Anderson's cluster bound for the transverse-field Ising model on the infinite honeycomb lattice

Each site is bonded to its three nearest neighbours. With Pauli matrices, H = Σ J ZᵢZⱼ − Σ h Xᵢ. Enclose the ground-state energy per site, e₀, for
  J = −1; h = 2

Bounds are rounded outwards (lower ones down, upper ones up). Percentages come from the rounded numbers as printed.

The lattice contains a tree of six sites, with bonds 1–2, 1–3, 1–4, 2–5, 2–6. Let K be the same model on this cluster, with J = −3; h = 6 on sites 1, 2 and 2 elsewhere. Its couplings total ΣJ = −15, Σh = 20, which is what H has for 10 sites, counting half of each bond at a site. The lattice's symmetries reach every site and every bond, so all copies of K add up to a multiple of H. Hence e₀ is at least K's lowest level divided by that number of sites.

No off-diagonal element is positive, so by Perron–Frobenius some ground state is nonnegative and has every symmetry. Up to the site permutations (1 2)(3 5 4 6) and (3 4), and flipping all spins, the amplitudes (with their weights) are ψ₁ on ↑↑↑↑↑↑ (2), ψ₂ on ↓↑↑↑↑↑ (4), ψ₃ on ↑↑↓↑↑↑ (8), ψ₄ on ↓↓↑↑↑↑ (2), ψ₅ on ↓↑↓↑↑↑ (8), ψ₆ on ↓↑↑↑↓↑ (8), ψ₇ on ↑↑↓↓↑↑ (4), ψ₈ on ↑↑↓↑↓↑ (8), ψ₉ on ↓↓↓↑↑↑ (8), ψ₁₀ on ↓↑↓↓↑↑ (2), ψ₁₁ on ↓↑↓↑↓↑ (8), ψ₁₂ on ↓↑↑↑↓↓ (2). The weight w counts the configurations that share an amplitude. K is symmetric for the squared norm Σ wψ², and ⟨K⟩ = Σ wψ(Kψ)/Σ wψ². On the amplitudes, K acts as
  (Kψ)₁ = −15ψ₁ − 12ψ₂ − 8ψ₃
  (Kψ)₂ = −6ψ₁ + 3ψ₂ − 6ψ₄ − 4ψ₅ − 4ψ₆
  (Kψ)₃ = −2ψ₁ − 9ψ₃ − 6ψ₅ − 6ψ₆ − 2ψ₇ − 4ψ₈
  (Kψ)₄ = −12ψ₂ + 9ψ₄ − 8ψ₉
  (Kψ)₅ = −2ψ₂ − 6ψ₃ − 3ψ₅ − 6ψ₉ − 2ψ₁₀ − 4ψ₁₁
  (Kψ)₆ = −2ψ₂ − 6ψ₃ + 9ψ₆ − 6ψ₉ − 4ψ₁₁ − 2ψ₁₂
  (Kψ)₇ = −4ψ₃ − 3ψ₇ − 4ψ₉ − 6ψ₁₀ − 6ψ₁₂
  (Kψ)₈ = −4ψ₃ − 3ψ₈ − 4ψ₉ − 12ψ₁₁
  (Kψ)₉ = −2ψ₄ − 6ψ₅ − 6ψ₆ − 2ψ₇ − 4ψ₈ + 3ψ₉
  (Kψ)₁₀ = −8ψ₅ − 12ψ₇ − 9ψ₁₀
  (Kψ)₁₁ = −4ψ₅ − 4ψ₆ − 12ψ₈ + 3ψ₁₁
  (Kψ)₁₂ = −8ψ₆ − 12ψ₇ + 15ψ₁₂
For any positive ψ, the lowest level is a weighted average of the entry-by-entry ratios Kψ/ψ, as the overlap of ψ with that nonnegative ground state shows. So the least ratio is a lower bound (Barta). ψ = (71, 25, 34, 13, 23, 13, 23, 18, 14, 33, 14, 10) gives Kψ = (−1637, −573, −782, −295, −529, −297, −519, −414, −318, −757, −318, −230), so e₀ ≥ (−1637/71)/10 = −1637/710 ≥ −2.3057.

For an upper bound, give every site the unnormalized amplitudes (8, 3) on ↑, ↓, with ⟨Z⟩ = 55/73 and ⟨X⟩ = 48/73. With 3/2 bonds per site, e₀ ≤ −(3/2)·(55/73)·(55/73) − 2·(48/73) ≤ −2.1665.

Hence −2.3057 ≤ e₀ ≤ −2.1665, a gap of 6.4% of the trial energy's depth below the spectrum's mean (at 0).